7 repelling beads joined by 10 springs

Classical beads a to g move in three dimensions. Each of the springs ab, ad, ae, bc, be, cd, ce, de, ef, fg has the energy r²/2, and each of the 21 pairs of beads adds 1/r, r being their distance. Springs can cross. Enclose the lowest energy E₀.

Bounds are rounded outwards (lower ones down, upper ones up), the best c down, and energies in other dimensions up. Gaps come from the printed bounds.

For any w > 0, 1/r ≥ m(w) − wr²/2 with m = (3/2)w^(1/3), and equality at w = 1/r³. Giving each pair a weight w leaves Σ m(w) plus a quadratic form in the positions, with the matrix Ω = L − L(w), where L is the springs' graph Laplacian and L(w) that of the weights. So Ω ⪰ 0 proves E₀ ≥ Σ m(w).

Equal weights. The degrees are 3, 3, 3, 3, 5, 2, 1, and det(λ − L) = λ(λ − 3)²(λ − 5)(λ³ − 9λ² + 19λ − 7). Its lowest nonzero root, 0.46593, must cover the eigenvalue 7w of L(w), so w = 0.06656 (rounded down) and E₀ ≥ 12.76.

Paths. There are 10, 7, 4 pairs at graph distances D = 1, 2, 3. Try w = c/D³. By Cauchy–Schwarz a pair's r² is at most D times the sum of r² along a shortest path, so it loads each spring there by c/D², shared equally among such paths. The loads, divided by c, are
ef: 1 + 5/4 + 4/9 = 2.6944
fg: 1 + 1/4 + 4/9 = 1.6944
ae be ce de: 1 + (4/3)/4 + 1/9 = 1.4444
ab ad bc cd: 1 + (2/3)/4 = 1.1667
Loads up to 1 keep Ω ⪰ 0, so c ≈ 0.3711. The unrounded c gives m ≈ 1.07796, 0.53898, 0.35932 and E₀ ≥ 15.98. Testing Ω directly allows c = 0.4954, for 17.60.

Free weights. E is convex in the Gram matrix of the beads, so its minimum in 6 dimensions is easy to find, and its unrounded distances give the best w, here rounded down.
pairs | D | r | w | m
ab ad bc cd | 1 | 1.072 | 0.81 | 1.398255
ae be ce de | 1 | 1.118 | 0.715 | 1.341302
ef | 1 | 1.512 | 0.289 | 0.991723
fg | 1 | 1.171 | 0.621 | 1.279740
ac bd | 2 | 1.517 | 0.286 | 0.988280
af bf cf df | 2 | 2.454 | 0.0676 | 0.611045
eg | 2 | 2.684 | 0.0517 | 0.558798
ag bg cg dg | 3 | 3.586 | 0.0216 | 0.417743
Ω has the diagonal 0.29, 0.29, 0.29, 0.29, 1.799, 0.82, 0.241, and exact elimination finds only the positive pivots 0.290, 0.165, 0.008, 0.008, 0.140, 0.006. So E₀ ≥ 19.8802. Weights of 14 digits (<0.01 s) give 19.888988, and with the best of 150 descents in 3D,
19.888988 ≤ E₀ ≤ 19.888989.

Relative to the upper bound, the gap is 36% with equal weights, 20% with paths, 12% with the best c and under 0.0001% with free weights. The relaxed optimum spans 3 dimensions (numerically), with Σx² = 12.1, 1.15, 1.15 along its principal axes. The best energies found in 1D (23.6397) and in 2D (20.5664) obey the same bound.